A donor off centre in a square quantum well

An electron between hard walls at z = 0 and 0.75 has H = ½p² − 1/r, with r measured from z = 9/32 on the axis, in effective atomic units. In the continuum, enclose E, the lowest level with L_z = 0, measured from (8/9)π².

Bounds are rounded outwards (lower ones down, upper ones up), with the costs Δ rounded down, and θ and the lowest K up. Percentages come from the printed bounds, and the one after “at most” is rounded up.

With ρ the distance in the plane, 1/r ≤ 1/ρ gives the two-dimensional level n = 1/2, E ≥ −2.

Subband n is sin(nπz/0.75). The next six subbands, 2, 3, 4, 5, 6 and 7, cost 3, 8, 15, 24, 35 and 48 times (8/9)π² more than the lowest, or at least Δ = 26.3, 70.1, 131, 210, 307 and 421. Hydrogen's ground state gives ⟨1/r⟩ ≤ √(2⟨K⟩) for the whole kinetic energy K. The ratio of that bound to K's excess over the threshold falls as K grows. So in the higher subbands it is greatest at their lowest K, about 35.1, where it's √70.2/26.3 ≤ θ = 0.32. So 0.68Δ is left after the attraction. Let V(ρ) be the elements of 1/r from the lowest subband, with V₁ the diagonal one. Keeping that subband alone, the planar well of depth V₁ bounds E from above. Completing a square with each higher subband's remaining cost gives the deeper well W = V₁ + ΣV²/(0.68Δ), which bounds it from below. The table shows three of the V. Its W sums five, unrounded, and charges the rest of the variance to the sixth Δ.
ρ | 1/ρ | V₁ | V to 2 | V to 3 | V to 4 | variance of 1/r | W | 0.78/ρ + 0.4
0.03 | 33.3 | 11.6 | 5.0 | −3.0 | −4.7 | 75 | 13.5 | 26.4
0.05 | 20.0 | 9.39 | 3.4 | −2.2 | −2.8 | 28 | 10.3 | 16.0
0.07 | 14.3 | 7.98 | 2.5 | −1.6 | −1.8 | 13 | 8.43 | 11.5
0.1 | 10.0 | 6.55 | 1.7 | −1.1 | −1.0 | 5.3 | 6.75 | 8.20
0.2 | 5.00 | 4.12 | 0.60 | −0.44 | −0.19 | 0.59 | 4.15 | 4.30
0.3 | 3.33 | 2.99 | 0.27 | −0.20 | −0.046 | 0.12 | 3.00 | 3.00
0.5 | 2.00 | 1.91 | 0.079 | −0.063 | −0.0033 | 0.010 | 1.91 | 1.96
0.7 | 1.43 | 1.39 | 0.032 | −0.026 | 3.3e-4 | 0.0017 | 1.39 | 1.51
1 | 1.00 | 0.987 | 0.012 | −0.0098 | 5.1e-4 | 2.4e-4 | 0.987 | 1.18
2 | 0.500 | 0.498 | 0.0016 | −0.0013 | 1.1e-4 | 4.2e-6 | 0.498 | 0.790
The last column is proved to exceed W, so E ≥ −0.4 − 0.78²/(2·0.5²) ≥ −1.62. The mean squared separation along z is 0.5625·(19/192 − 0.5/π²) ≈ 0.0272, so far out V₁ ≈ 1/ρ − 0.0136/ρ³.

Fine staircases put V₁'s level between −1.2205 and −1.2150, so E ≤ −1.2150. All the V² add up to the variance of 1/r in the lowest subband, so W's sum can stop after a few terms, with the remainder charged to the next Δ:
terms | next Δ | lower | gap/binding | seconds
0 | 26.3 | −1.2921 | 6.3% | 0.7
1 | 70.1 | −1.2605 | 3.7% | 0.7
2 | 131 | −1.2537 | 3.2% | 0.7
3 | 210 | −1.2520 | 3.0% | 0.7
5 | 421 | −1.2507 | 2.9% | 0.7
So one subband misses at most 3.0% of the binding energy, which is taken at the upper bound. The staircases' own error is 15% of the last gap.

The one-subband state has ⟨ρ⟩ ≈ 0.725 and ⟨V₁⟩ ≈ 2.06, and ⟨V²⟩/Δ is 0.38/26.3 ≈ 0.014 for 2, 0.16/70.1 ≈ 0.0023 for 3, 0.25/131 ≈ 0.0019 for 4, 0.016/210 ≈ 7.6e-5 for 5 and 0.060/307 ≈ 2.0e-4 for 6 (uncertified).

Moving the donor (at the centre only odd n couple):
its z | θ | lower | upper | gap/binding
0.375 | 0.18 | −1.3022 | −1.2824 | 1.5%
9/32 | 0.32 | −1.2507 | −1.2150 | 2.9%
0.1875 | 0.32 | −1.0963 | −1.0602 | 3.4%
0.09375 | 0.32 | −0.9178 | −0.9008 | 1.9%
0 | 0.32 | −0.78488 | −0.77813 | 0.87%
−0.1875 | 0.32 | −0.62383 | −0.62125 | 0.42%